A lower bound worked in full for nitromethane (CH₃NO₂) with C–N at 1.8 Å, (4e, 4o)

The model geometry is Cs, with these bond lengths in Å: C–N 1.49; each N–O 1.21; C–H1, C–H3 1.09; C–H2 1.09. Angles: O1–N–C 117°, H2–C–N 107°, H1–C–N 108°. Dihedrals: H2–C–N–O1 −89°, H1–C–N–O1 30°, H3–C–N–O1 152°. From there C–N is set to 1.8 Å, the pieces moving rigidly. H is the Coulomb Hamiltonian of 4 electrons in the 4 natural orbitals of a ¹A′ CASSCF/cc-pVDZ solution, with 14 inner orbitals (9 a′, 5 a″) kept full.

Orbitals (Cs labels; main atomic weights):
1 (a′): σ(C–N); N 2p 39%, C 2p 34%
2 (a″): nonbonding; O 2p 99%
3 (a′): π*(N–O); O 2p 54%, N 2p 42%
4 (a′): σ*(C–N); C 2p 49%, N 2p 22%

With E_pq = Σ_σ a†_pσ a_qσ, and leaving out the constant energy of the nuclei and inner orbitals, H = Σ h_pq E_pq + ½ Σ (pq|rs)(E_pq E_rs − δ_qr E_ps). The integrals below, rounded to whole millihartrees (mEh), define this finite model, whose lower bounds say nothing about the continuum. Those not related to them by permutation symmetry are zero.
h₁₁ = −1883, h₂₂ = −1579, h₃₃ = −1392, h₄₄ = −1300, h₁₃ = −2, h₁₄ = 235, h₃₄ = 1
(11|11) = 614, (22|22) = 511, (33|33) = 520, (44|44) = 626, (11|22) = 315, (11|33) = 396, (11|44) = 597, (22|33) = 489, (22|44) = 294, (33|44) = 373
(12|12) = 2, (13|13) = 20, (14|14) = 183, (23|23) = 183, (24|24) = 1, (34|34) = 12
(11|14) = −76, (11|34) = −2, (12|24) = −1, (13|14) = −2, (13|22) = 1, (13|33) = 2, (13|34) = −13, (13|44) = −1, (14|22) = −74, (14|33) = −112, (14|34) = −2, (14|44) = −35, (22|34) = 2, (23|24) = 2, (33|34) = 2, (34|44) = −2

Enclose its lowest singlet energy E by a trial state and a certificate short enough to check.

Energy bounds are rounded outwards (lower ones down, upper ones up), and floors on eigenvalues and the certificate's constant are rounded down. Gaps come from the printed energies.

The determinant Φ with occupations |2200⟩ has E₀ = 2h₁₁ + 2h₂₂ + (11|11) + (22|22) + 4(11|22) − 2(12|12) = −4543. These orthogonal functions have its spin:
E₃₂²Φ/2, with coupling to Φ (23|23) = 183, lies −2h₂₂ + 2h₃₃ − (22|22) + (33|33) − 4(11|22) + 4(11|33) + 2(12|12) − 2(13|13) = 671 above it
E₄₁²Φ/2, with coupling to Φ (14|14) = 183, lies −2h₁₁ + 2h₄₄ − (11|11) + (44|44) − 4(11|22) + 4(22|44) + 2(12|12) − 2(24|24) = 1096 above it
E₃₁²E₄₂²Φ/4, with coupling to Φ 0
On Φ and these, H − E₀ has the lower triangle [0; 183, 671; 183, 0, 1096; 0, 183, 183, 1773]. The coefficients 1, −0.25, −0.16, 0.04 give E ≤ −4543 − 83.2305/1.0897 ≤ −4619.37. Full CI, which is numerically exact, gives E ≤ −4619.854, so the correlation energy E₀ − E is 76.854 mEh.

On 4 electrons, H is a sum over pairs of K = (h + h′)/3 + v, where h and h′ act on the pair's two electrons and v is their repulsion. A singlet has on average 3 singlet and 3 triplet pairs. Each costs at least K's lowest eigenvalue for its spin (the D condition). The normalized pair 11 has 2×(−1883)/3 + 614 = −641.3, and 12 has (−1883 − 1579)/3 + 315 ± 2. Here are K's blocks, as rounded lower triangles, each with a floor on its eigenvalues that was proved by exact elimination.
Singlet 11, 13, 14, 22, 33, 34, 44: [−641.3; −0.9, −675.7; 3.3, −3.7, −281.0; 2.0, 0, −1.4, −541.7; 20.0, 1.9, −18.4, 183.0, −408.0; −2.8, −46.7, −3.7, 2.8, 3.3, −512.3; 183.0, −2.8, 61.3, 1.0, 12.0, −2.4, −240.7] ≥ −714.6
Singlet 12, 23, 24: [−837.0; 0.3, −318.3; 3.3, 4.3, −664.7] ≥ −837.1
Triplet 12, 23, 24: [−841.0; −0.3, −684.3; −5.3, 0.3, −666.7] ≥ −841.2
Triplet 13, 14, 34: [−715.7; 0.3, −647.0; 20.7, 0.3, −536.3] ≥ −718.1
So E ≥ −3×837.1 − 3×841.2 = −5034.9, a gap of 540% of the correlation energy.

Holes give the Q condition. The full shell has the Fock elements F₁₁ = −1883 + 614 + 2×315 − 2 + 2×396 − 20 + 2×597 − 183 = 1142, F₂₂ = −1579 + 511 + 2×315 − 2 + 2×489 − 183 + 2×294 − 1 = 942, F₃₃ = −1392 + 520 + 2×396 − 20 + 2×489 − 183 + 2×373 − 12 = 1429, F₄₄ = −1300 + 626 + 2×597 − 183 + 2×294 − 1 + 2×373 − 12 = 1658, F₁₃ = 2, F₁₄ = −234 and F₃₄ = 1, and the energy tr(h + F) = −983. Its 4 holes have −F for h and the same repulsion, and form 3 singlet and 3 triplet pairs.
Singlet 11, 13, 14, 22, 33, 34, 44: [−147.3; −0.9, −441.0; 2.8, −4.3, −153.3; 2.0, 0, −1.4, −117.0; 20.0, 1.9, −18.4, 183.0, −432.7; −2.8, −47.0, −3.7, 2.8, 2.4, −644.0; 183.0, −2.8, 60.8, 1.0, 12.0, −3.3, −479.3] ≥ −654.5
Singlet 12, 23, 24: [−377.7; 0.3, −118.3; 3.0, 3.7, −571.7] ≥ −571.8
Triplet 12, 23, 24: [−381.7; −0.3, −484.3; −5.0, −0.3, −573.7] ≥ −573.9
Triplet 13, 14, 34: [−481.0; −0.3, −519.3; 21.0, 0.3, −668.0] ≥ −670.4
So E ≥ −983 − 3×654.5 − 3×670.4 = −4957.7, a gap of 440%.

Subtracting squares first does better. Let γ_pq = ⟨E_pq⟩ and Γ_pq,rs = Σ_στ ⟨a†_pσ a†_qτ a_sτ a_rσ⟩ = Γ_qp,sr = Γ_rs,pq in a real state, so that ⟨H⟩ = Σ h_pq γ_pq + ½ Σ (pr|qs) Γ_pq,rs. ‖B‖² is ⟨B†B⟩ summed over any spin components, P†_pq = a†_p↑a†_q↓ + a†_q↑a†_p↓ (one term if p = q), and σ_pq = a†_p σ a_q with Pauli's matrices.
s₁ = ‖P†₂₂ + 0.26P†₃₃ − 0.02P†₁₁ − 0.01P†₄₄‖² = 1.0681 − 0.0004γ₁₁ − γ₂₂ − 0.0676γ₃₃ − 0.0001γ₄₄ + 0.0002Γ₁₁,₁₁ + 0.5Γ₂₂,₂₂ + 0.0338Γ₃₃,₃₃ + 0.00005Γ₄₄,₄₄ − 0.02Γ₁₁,₂₂ − 0.0052Γ₁₁,₃₃ + 0.0002Γ₁₁,₄₄ + 0.26Γ₂₂,₃₃ − 0.01Γ₂₂,₄₄ − 0.0026Γ₃₃,₄₄
s₂ = ‖E₁₄ + 0.17E₄₁ − 0.11E₃₃‖² = 0.0289γ₁₁ + 0.0121γ₃₃ + γ₄₄ + 1.0289Γ₁₄,₄₁ + 0.0121Γ₃₃,₃₃ + 0.34Γ₁₁,₄₄ − 0.2574Γ₁₃,₄₃
s₃ = ‖P†₁₁ + 0.16P†₄₄ + 0.03P†₃₃ + 0.01P†₂₂‖² = 1.0266 − γ₁₁ − 0.0001γ₂₂ − 0.0009γ₃₃ − 0.0256γ₄₄ + 0.5Γ₁₁,₁₁ + 0.00005Γ₂₂,₂₂ + 0.00045Γ₃₃,₃₃ + 0.0128Γ₄₄,₄₄ + 0.01Γ₁₁,₂₂ + 0.03Γ₁₁,₃₃ + 0.16Γ₁₁,₄₄ + 0.0003Γ₂₂,₃₃ + 0.0016Γ₂₂,₄₄ + 0.0048Γ₃₃,₄₄
s₄ = ‖E₁₄ + 0.17E₄₁ + 0.09E₂₂ − 0.08E₁₁‖² = 0.0353γ₁₁ + 0.0081γ₂₂ + γ₄₄ − 0.16γ₁₄ + 0.0064Γ₁₁,₁₁ − 0.0144Γ₁₂,₁₂ + 1.0289Γ₁₄,₄₁ + 0.0081Γ₂₂,₂₂ − 0.1872Γ₁₁,₁₄ + 0.34Γ₁₁,₄₄ + 0.2106Γ₁₂,₄₂
s₅ = ‖σ₃₃ + 0.13σ₁₄‖² = 3γ₃₃ + 0.0507γ₄₄ − 0.0338Γ₁₄,₁₄ − 0.0169Γ₁₄,₄₁ − 3Γ₃₃,₃₃ − 0.52Γ₁₃,₃₄ − 0.26Γ₁₃,₄₃
s₆ = ‖σ₁₁ − 0.16σ₃₃‖² = 3γ₁₁ + 0.0768γ₃₃ − 3Γ₁₁,₁₁ + 0.32Γ₁₃,₁₃ + 0.64Γ₁₃,₃₁ − 0.0768Γ₃₃,₃₃

In ⟨H⟩ − 265s₁ − 190.9s₂ − 349.6s₃ − 59s₄ − 49.5s₅ − 27.6s₆, these coefficients change:
constant: −1.0681×265 − 1.0266×349.6 ≥ −641.95
γ₁₁: −1883 + 0.0004×265 − 0.0289×190.9 + 349.6 − 0.0353×59 − 3×27.6 ≈ −1623.69
γ₂₂: −1579 + 265 + 0.0001×349.6 − 0.0081×59 ≈ −1314.44
γ₃₃: −1392 + 0.0676×265 − 0.0121×190.9 + 0.0009×349.6 − 3×49.5 − 0.0768×27.6 ≈ −1526.7
γ₄₄: −1300 + 0.0001×265 − 190.9 + 0.0256×349.6 − 59 − 0.0507×49.5 ≈ −1543.43
γ₁₄: 470 + 0.16×59 = 479.44
Γ₁₁,₁₁: 307 − 0.0002×265 − 0.5×349.6 − 0.0064×59 + 3×27.6 ≈ 214.57
Γ₁₂,₁₂: 315 + 0.0144×59 ≈ 315.85
Γ₁₃,₁₃: 396 − 0.32×27.6 ≈ 387.17
Γ₁₃,₃₁: 20 − 0.64×27.6 ≈ 2.34
Γ₁₄,₁₄: 597 + 0.0338×49.5 ≈ 598.67
Γ₁₄,₄₁: 183 − 1.0289×190.9 − 1.0289×59 + 0.0169×49.5 ≈ −73.29
Γ₂₂,₂₂: 255.5 − 0.5×265 − 0.00005×349.6 − 0.0081×59 ≈ 122.5
Γ₃₃,₃₃: 260 − 0.0338×265 − 0.0121×190.9 − 0.00045×349.6 + 3×49.5 + 0.0768×27.6 ≈ 399.2
Γ₄₄,₄₄: 313 − 0.00005×265 − 0.0128×349.6 ≈ 308.51
Γ₁₁,₁₄: −152 + 0.1872×59 ≈ −140.96
Γ₁₁,₂₂: 2 + 0.02×265 − 0.01×349.6 ≈ 3.8
Γ₁₁,₃₃: 20 + 0.0052×265 − 0.03×349.6 = 10.89
Γ₁₁,₄₄: 183 − 0.0002×265 − 0.34×190.9 − 0.16×349.6 − 0.34×59 ≈ 42.05
Γ₁₂,₄₂: −148 − 0.2106×59 ≈ −160.43
Γ₁₃,₃₄: −26 + 0.52×49.5 = −0.26
Γ₁₃,₄₃: −224 + 0.2574×190.9 + 0.26×49.5 ≈ −161.99
Γ₂₂,₃₃: 183 − 0.26×265 − 0.0003×349.6 ≈ 114
Γ₂₂,₄₄: 1 + 0.01×265 − 0.0016×349.6 ≈ 3.09
Γ₃₃,₄₄: 12 + 0.0026×265 − 0.0048×349.6 ≈ 11.01
Sharing each, unrounded, among its equal moments gives new integrals, and a new K.
Singlet 11, 13, 14, 22, 33, 34, 44: [−653.32; −0.94, −660.63; 13.33, −3.67, −530.32; 3.80, 0, −1.41, −631.29; 10.89, 1.89, −18.38, 114.00, −219.41; −2.83, −1.22, −3.67, 2.83, 3.30, −638.38; 42.05, −2.83, 63.51, 3.09, 11.01, −2.36, −411.93] ≥ −662.04
Singlet 12, 23, 24: [−661.53; 0.33, −275.05; −1.31, 4.33, −657.63] ≥ −661.94
Triplet 12, 23, 24: [−665.53; −0.33, −641.05; −0.69, 0.33, −659.63] ≥ −665.62
Triplet 13, 14, 34: [−665.30; 0.33, −383.75; 0.96, 0.33, −662.38] ≥ −665.59
So E ≥ −641.95 − 3×662.04 − 3×665.62 = −4624.93, a gap of 6.6%, and with the short trial state −4624.93 ≤ E ≤ −4619.37.

What each square buys, with the weights optimized afresh each time:
square | E ≥ with those up to it | E ≥ with all but it
s₁ | −4691.2 | −4715.2
s₂ | −4666.2 | −4633.7
s₃ | −4650.6 | −4666.1
s₄ | −4640.7 | −4631.1
s₅ | −4638.5 | −4639.4
s₆ | −4624.8 | −4638.5

A semidefinite program over all squares of aa, a†a† and a†a (DQG) certifies −4620.334 (a gap of 0.62%, in 0.02 s). Adding T1 and T2′, the sums of two squares of cubic operators whose three-electron terms cancel, gives −4619.856 (within 0.002 mEh).